A donor in a parabolic dot and a tilted magnetic field

The dot has frequency 2 along an axis at sin²θ = 0.36 to z, and 0.25 across it, and B = 0.5 lies along z. In effective atomic units and without spin, H = ½(p + A)² + 0.74x² + 0.03125y² + 1.29125z² + 1.89xz − 1/r, with A = (−0.25y, 0.25x, 0). Enclose E, the lowest level with odd parity under inversion, in the 3D continuum.

Bounds, including intermediate ones, are rounded outwards (lower ones down, upper ones up). Gaps and percentages come from the printed numbers.

Expanded, H = H₀ − 1/r with H₀ = ½p² + 0.77125x² + 0.0625y² + 1.29125z² + 1.89xz + 0.25L_z. Its normal modes have Ω⁶ − 4.375Ω⁴ + 1.1495Ω² − 1/64 = 0, or Ω = 0.1199, 0.5152 and 2.024, with one quantum of 0.1199 for the odd parity. So its spectrum in the sector starts at E₀ ≈ 1.449.

By the diamagnetic inequality, 0.32(p + A)² − 1/r ≥ −0.5/0.64. The rest of H is at least 0.8627, so E ≥ 0.0814. Giving 0.17p² to the attraction puts its level n = 2 at −0.125/0.34. Then H₀ − 0.17p² has Ω⁶ − 2.93Ω⁴ + 0.55199Ω² − 0.0014536 = 0, or Ω = 0.051684, 0.44664 and 1.6516, with one quantum of 0.051684 for the odd parity, so it's at least 1.1266. Together, E ≥ 0.7589. From above, the trial function r e^(−λr) with nℓ, m = 2p, −1 has ⟨H⟩ = 0.5λ² − 0.5λ − 0.25 + 4.438125/λ², and λ = 1.9 gives E ≤ 1.8344.

To prove E ≥ ε, show that H − ε has no negative eigenvalue. For a share t of the kinetic energy, write H − ε = [t(p² + λ²)/2 − 1/r] + W. The bracket is diagonal in the Sturmians, which are Coulomb functions with the common exponent λ and ⟨1/r⟩ = 1. Its entries are tλn − 1, with n = radial nodes + ℓ + 1, so only the first few are negative. If W ≥ 0, then W ≥ WP(PWP)⁻¹PW for any projector P (Aronszajn), and with P on a few Sturmians that leaves a finite matrix.

Now P takes all Sturmians with n ≤ N. The upper bound is Rayleigh–Ritz's in the same shells, with its own λ, and both are checked in interval arithmetic.
N | functions | λ | t | lower | upper | gap/binding | seconds, given λ
2 | 3 | 2.2 | 0.183 | 0.839 | 1.56 | 1.3 | 0.02
3 | 6 | 1.7 | 0.247 | 0.865 | 1.43 | 1.1 | 0.02
4 | 16 | 2.5 | 0.141 | 0.883 | 1.07 | 0.35 | 0.03
6 | 47 | 3 | 0.102 | 0.900 | 0.952 | 0.097 | 0.05
8 | 104 | 3 | 0.1003 | 0.9096 | 0.924 | 0.027 | 0.1
11 | 250 | 3 | 0.0999 | 0.91185 | 0.9149 | 0.0057 | 0.5
14 | 511 | 4 | 0.06057 | 0.91215 | 0.91243 | 5.2e-4 | 4
With E₀ ≈ 1.449268, the binding energy obeys 0.53683 ≤ E₀ − E ≤ 0.53712, and relative gaps use its lower end. The earlier lower bounds fall short of the best upper one by 155% (diamagnetic inequality) and 29% (shared kinetic energy). For a host like ZnO (mass 0.27, permittivity 8) the energy unit is 115 meV, so this level lies about 61.7 meV below E₀ at 134 T.

Keeping only the lowest angular momenta, at N = 11 and the same λ, with t searched afresh:
max ℓ | its weight in ψ at N = 14 (uncertified) | lower | upper
1 | 0.8168 | 0.844 | 1.39
3 | 0.1474 | 0.896 | 1.04
5 | 0.0288 | 0.9086 | 0.947
7 | 0.0057 | 0.9113 | 0.9215

The best Ritz function's moments (uncertified), with the first trial's in brackets, are ⟨1/r⟩ ≈ 0.602 (0.950), ⟨x²⟩ ≈ 1.44 (0.831), ⟨y²⟩ ≈ 2.10 (0.831), ⟨z²⟩ ≈ 0.898 (0.416), ⟨xz⟩ ≈ −0.885 (0) and ⟨L_z⟩ ≈ −0.949 (−1.00).

Other levels, bounded the same way:
sector | level | lower | upper | level − E ≥ | ≤
even ℓ | 1 | 0.21574 | 0.21577 | −0.69669 | −0.69638

Varying B:
B | E₀ | binding at least | at most
0.175 | 1.450 | 0.4904 | 0.4953
0.35 | 1.438 | 0.5107 | 0.5147
0.5 | 1.449 | 0.53683 | 0.53712
0.7 | 1.488 | 0.5705 | 0.5726